Ground-state bootstrap of a double well coupled to a harmonic mode

On the whole of ℝ², with ħ = 1, H = ½(p_x² + p_y²) + V and
  V = 0.5(x² − 1)² − 0.5x + 3(y − x)².
Bound the ground energy E₀ on both sides.

Bounds, including derived ones, are rounded outwards (lower ones down, upper ones up). Widths, growth factors and percentages come from the printed numbers, and keep two significant digits.

Expanded, V = 0.5x⁴ + 2x² − 6xy + 3y² − 0.5x + 0.5. The partial derivatives of V are
  V_x = 2x³ + 4x − 6y − 0.5
  V_y = −6x + 6y
Stationarity, ⟨[H, O]⟩ = 0, gives
  O = xp_x: ⟨p_x²⟩ = 2⟨x⁴⟩ + 4⟨x²⟩ − 6⟨xy⟩ − 0.5⟨x⟩
  O = yp_y: ⟨p_y²⟩ = −6⟨xy⟩ + 6⟨y²⟩
  O = p_x: 2⟨x³⟩ + 4⟨x⟩ − 6⟨y⟩ − 0.5 = 0
  O = p_y: −6⟨x⟩ + 6⟨y⟩ = 0
So E₀ = ⟨ε⟩, with ε = 1.5x⁴ + 4x² − 12xy + 6y² − 0.75x + 0.5.

Every state has ⟨O†O⟩ ≥ 0, and the ground state also has ⟨O†[H, O]⟩ ≥ 0, as O cannot lower its energy. For O = ∂_x + W, with a polynomial W, these are ⟨P⟩ ≥ 0 and ⟨N⟩ ≥ 0, where
  P = xV_x + W² − W_x, N = ½V_xx − 2WV_x + 0.5|∇W|², and likewise in the other variables.

From below:
  O = ∂_x − 0.52 + 1.7x − 1.6y + 0.48x²: P₁ = 2.2304x⁴ + 1.632x³ − 1.536x²y + 6.3908x² − 11.44xy + 2.56y² − 3.228x + 1.664y − 1.4296
  O = ∂_y − 0.45 − 1.7x + 1.8y + 0.42x²: P₂ = 0.1764x⁴ − 1.428x³ + 1.512x²y + 2.512x² − 12.12xy + 9.24y² + 1.53x − 1.62y − 1.5975
  ε − 0.5P₁ − 0.5P₂ = 0.2966x⁴ − 0.102x³ + 0.012x²y − 0.4514x² − 0.22xy + 0.1y² + 0.099x − 0.022y + 2.01355
This equals 1.71 + vᵀGv, where the positive pivots of G's Gaussian elimination show that it is a sum of squares:
  v = (y, x², x, 1), G = [0.1, 0.006, −0.11, −0.011; 0.006, 0.2966, −0.051, −0.293; −0.11, −0.051, 0.1346, 0.0495; −0.011, −0.293, 0.0495, 0.30355], pivots ≈ 0.10, 0.30, 0.0069, 0.0079
Hence E₀ ≥ 1.71.

Give weight 1 to x and weight 2 to y and each momentum. Both conditions, for all O up to a total weight, and stationarity, for products of two such O, form a semidefinite program in the moments. Its least and greatest ⟨H⟩ bound E₀, and its duals are checked exactly. The width between the bounds is relative to the zero-point energy, E₀ − min V ≈ 2.52.

constraints | free moments | lower | upper | width | seconds
⟨V⟩ with position moments only | 8 | −0.5281 | none | — | 0.01
weight 2, without ⟨O†[H, O]⟩ ≥ 0 | 6 | 1.76 | none | — | 0.01
weight 2 (6 operators) | 7 | 1.76 | 2.46 | 0.28 | 0.03
weight 3 (10 operators) | 15 | 1.970 | 2.088 | 0.047 | 0.04
weight 4 (20 operators) | 24 | 1.987532 | 1.98807 | 2.1×10⁻⁴ | 0.1
weight 5 (30 operators) | 42 | 1.9875755 | 1.9875826 | 2.8×10⁻⁶ | 0.4
weight 6 (50 operators) | 55 | 1.98757704 | 1.98757706 | 7.9×10⁻⁹ | 1

Trial states give E₀ ≤ 2.32 (Hartree product) and E₀ ≤ 1.98757706 (44 oscillator states a variable). The bootstrap's upper bound passes the first at weight 3.

With constraints left out at weight 4, each bound's distance from the opposite end of the best interval, [1.98757704, 1.98757706], grows by the factor in brackets:

restriction | lower | upper
⟨O†O⟩ only without momenta | 1.17 (×18000) | 2.18 (×390)
⟨O†[H, O]⟩ ≥ 0 only to weight 3, stationarity kept | 1.9782 (×210) | 2.085 (×200)
⟨O†O⟩ only to weight 3 | 1.98667 (×20) | 2.019 (×64)
no O of weight 4 acts on x | 1.974 (×300) | 2.057 (×140)
no O of weight 4 acts on y | 1.9861 (×33) | 2.015 (×56)

The same constraints bound other means. The further columns are uncertified.

mean of | certified at weight 4 | a loose optimum at weight 2, without ⟨O†[H, O]⟩ ≥ 0 | Hartree product state
x | [0.7075, 0.7096] | 0.12 | 0.89
y | [0.7075, 0.7096] | 0.12 | 0.89
x² | [0.83324, 0.83414] | 1.04 | 0.96
y² | [0.8953, 0.8964] | 1.06 | 1.00
xy | [0.72377, 0.72475] | 0.91 | 0.80
x⁴ | [1.3324, 1.3345] | 1.14 | 1.47
p_x² | [1.3013, 1.3025] | 0.94 | 1.55

The variance of y is at least 0.391, so the dipole sum rule makes its polarizability at least 4 × 0.391² ≥ 0.611. A Gaussian with variances 0.16 and 0.2, centred at (0.89, 0.89), gives E₀ ≤ 2.322, above the best upper bound by 13% of the zero-point energy. The harmonic approximation min V + ½Σω, with min V ≈ −0.528 and ω ≈ 1.45, 3.90, gives 2.147, which is provably too high.